Casimir inequalities for a spin-½ Heisenberg strip with three sites, one square and one hexagon per cell

Each cell n ∈ ℤ has spins aₙ, bₙ and cₙ of length ½ (ħ = 1), and

H = Σₙ [aₙ·bₙ + bₙ·cₙ + aₙ·bₙ₊₁ + bₙ·cₙ₊₁ + cₙ·aₙ₊₂].

Bound the ground-state energy per cell, e, in exact rationals by adding angular momenta.

Bounds and percentage ranges are rounded outwards (lower ends down, upper ends up), but a fraction's decimal after ≈ is rounded to the nearest. The gap and percentages come from the printed bounds.

Averaged over n, let x = ⟨aₙ·bₙ + bₙ·cₙ⟩/2, y = ⟨aₙ·bₙ₊₁ + bₙ·cₙ₊₁⟩/2 and z = ⟨cₙ·aₙ₊₂⟩, so that e = 2x + 2y + z. A block here is two groups of spins, with one coupling inside each and one between them. The pairs in a group of total length A add up to [A(A + 1) − Σs(s + 1)]/2, and groups of lengths A ≥ B have a scalar product in [−B(A + 1), AB]. A block's lowest level, averaged over its images under the lattice's symmetries, is a linear inequality on the means, and a linear program combines these.

Single bonds give x ≥ −3/4, y ≥ −3/4 and z ≥ −3/4, so e ≥ −3/2 − 3/2 − 3/4 = −15/4 = −3.75.

Blocks of three spins:
- b₁·(a₁ + c₁) ≥ −½×(1 + 1), so x ≥ −1/2 (the last optimum had −3/4).
- c₁·(b₁ + a₃) ≥ −½×(1 + 1), so x + z ≥ −1 (was −3/2).
- b₂·(a₁ + c₃) ≥ −½×(1 + 1), so y ≥ −1/2 (was −3/4).
Then e = x + (x + z) + 2y ≥ −1/2 − 1 − 1 = −5/2 = −2.5. An optimal point is x = −1/2, y = −1/2, z = −1/2.

Blocks of four spins:
- b₁·(a₁ + c₁ + c₂) ≥ −½×(3/2 + 1), so 2x + y ≥ −5/4 (was −3/2).
- b₂·(a₁ + a₂ + c₃) ≥ −½×(3/2 + 1), so x + 2y ≥ −5/4 (was −3/2).
- c₂·(b₁ + b₂ + a₄) ≥ −½×(3/2 + 1), so x + y + z ≥ −5/4 (was −3/2).
Then e = (1/3)(2x + y) + (1/3)(x + 2y) + (x + y + z) ≥ −5/12 − 5/12 − 5/4 = −25/12 ≈ −2.0833. An optimal point is x = −5/12, y = −5/12, z = −5/12.

Blocks of five spins:
- b₂·(a₁ + a₂ + c₂ + c₃) ≥ −½×(2 + 1), so x + y ≥ −3/4 (was −5/6).
Then e = (x + y) + (x + y + z) ≥ −3/4 − 5/4 = −2. An optimal point is x = −1/4, y = −1/2, z = −1/2. Such blocks of six gain nothing in x, y and z alone.

Bring in the uncoupled p = ⟨bₙ·aₙ₊₁ + cₙ·bₙ₊₁⟩/2, q = ⟨bₙ·bₙ₊₁⟩, r = ⟨bₙ·aₙ₊₂ + cₙ·bₙ₊₂⟩/2 and t = ⟨bₙ·aₙ₊₃ + cₙ·bₙ₊₃⟩/2, which must cancel in the end:
- With b₁ + b₂ + a₄ of length ½ or 3/2, 3 c₂·(b₁ + b₂ + a₄) + b₁·b₂ + b₁·a₄ + b₂·a₄ is at least −9/4 − 3/4 = −3 or −15/4 + 3/4 = −3, so 3x + 3y + 3z + q + r + t ≥ −3.
- With b₁ + c₁ of length 0 or 1, −2 b₂·(b₁ + c₁) + b₁·c₁ is at least 0 − 3/4 = −3/4 or −1 + 1/4 = −3/4, so x − 2p − 2q ≥ −3/4.
- With b₂ + a₃ of length 0 or 1, −2 b₁·(b₂ + a₃) + b₂·a₃ is at least 0 − 3/4 = −3/4 or −1 + 1/4 = −3/4, so p − 2q − 2r ≥ −3/4.
- With b₁ + b₂ of length 0 or 1, −2 a₄·(b₁ + b₂) + b₁·b₂ is at least 0 − 3/4 = −3/4 or −1 + 1/4 = −3/4, so q − 2r − 2t ≥ −3/4.
- b₁·a₄ ≤ ½×½, so t ≤ 1/4.
Then e = (7/8)(x + y) + (1/16)(x + 2y) + (1/3)(3x + 3y + 3z + q + r + t) + (1/16)(x − 2p − 2q) + (1/8)(p − 2q − 2r) + (1/24)(q − 2r − 2t) − (1/4)t ≥ −21/32 − 5/64 − 1 − 3/64 − 3/32 − 1/32 − 1/16 = −63/32 ≈ −1.9688. An optimal point is x = −1/4, y = −1/2, z = −15/32, p = 1/16, q = 3/16, r = 7/32, t = 1/4.

All two-group blocks of up to six among nine consecutive spins (ordered a₁, b₁, c₁, a₂, …), with 16 unknowns, give e ≥ −1.9238 from 15 inequalities, a separate certificate that is not printed. The uncoupled p, q, r and t were picked with hindsight, by trying subsets of the means in this program's certificate.

From above, take products of blocks in which two groups at full length are coupled to their least total spin. The projection theorem gives the moments, and a bond between blocks has their product. Periods of 1, 2 and 3 cells were searched.
- Single spins, repeated every cell: point a₁, c₁ up and b₁ down. Then x = −1/4, y = −1/4 and z = 1/4, so e ≤ −3/4 = −0.75.
- Pairs, repeated every two cells: couple a₁ with b₂ to a singlet, so that ⟨a₁·b₂⟩ = −3/4; likewise b₁ with c₁; likewise c₂ with a₄. Then x = (3×0 − 3/4)/4 = −3/16, y = (−3/4 + 3×0)/4 = −3/16 and z = (0 − 3/4)/2 = −3/8, so e ≤ −9/8 = −1.125.
- Up to five spins, repeated every three cells: couple a₁ + c₂ (spin 1) with b₁ to total spin ½, pointing up, so that, for example, ⟨a₁·b₁⟩ = −1/2, ⟨aᶻ₁⟩ = 1/3 and ⟨bᶻ₁⟩ = −1/6; couple c₁ with a₃ to a singlet, so that ⟨c₁·a₃⟩ = −3/4; couple a₂ + c₃ (spin 1) with b₂ + b₃ (spin 1) to a singlet, so that, for example, ⟨a₂·b₂⟩ = −1/2. Then x = (−3×1/2 + 3×0)/6 = −1/4, y = (3×0 − 3×1/2)/6 = −1/4 and z = (−3/4 + 1/9 + 0)/3 = −23/108, so e ≤ −131/108 ≈ −1.2130.

Numerically, locally translation-invariant density matrices on 11 spins certify e ≥ −1.806 (0.9 s for the best cluster tried), and a matrix-product state of bond dimension 32 certifies e ≤ −1.655 (2 s). The gap between the rational bounds −1.9238 (from all two-group blocks) and −131/108 is 0.711, about 43% of |e| ≈ 1.655. By the numerical bounds, the rational lower bound's own error is 16 to 38% of that gap.

The matrix-product state has x = −0.302, y = −0.328, z = −0.396, p = −0.023, q = 0.137, r = 0.130 and t = 0.158 (uncertified). Its excess over −63/32, which includes its own error, is the sum of each inequality's slack times its multiplier:

inequality | slack | multiplier | product
x + y ≥ −3/4 | 0.120 | 7/8 | 0.105
x + 2y ≥ −5/4 | 0.292 | 1/16 | 0.018
3x + 3y + 3z + q + r + t ≥ −3 | 0.347 | 1/3 | 0.116
x − 2p − 2q ≥ −3/4 | 0.220 | 1/16 | 0.014
p − 2q − 2r ≥ −3/4 | 0.193 | 1/8 | 0.024
q − 2r − 2t ≥ −3/4 | 0.311 | 1/24 | 0.013
t ≤ 1/4 | 0.092 | 1/4 | 0.023

These products, from the rounded means, add up to 0.313.

With coupling J on the z bonds, e = 2x + 2y + Jz. Leaving out the uncoupled pairs, the inequalities above give:

J | optimal x, y, z | e ≥
0 to 2 | −1/4, −1/2, −1/2 | −3/2 − (1/2)J
2 to 4 | −1/4, −1/4, −3/4 | −1 − (3/4)J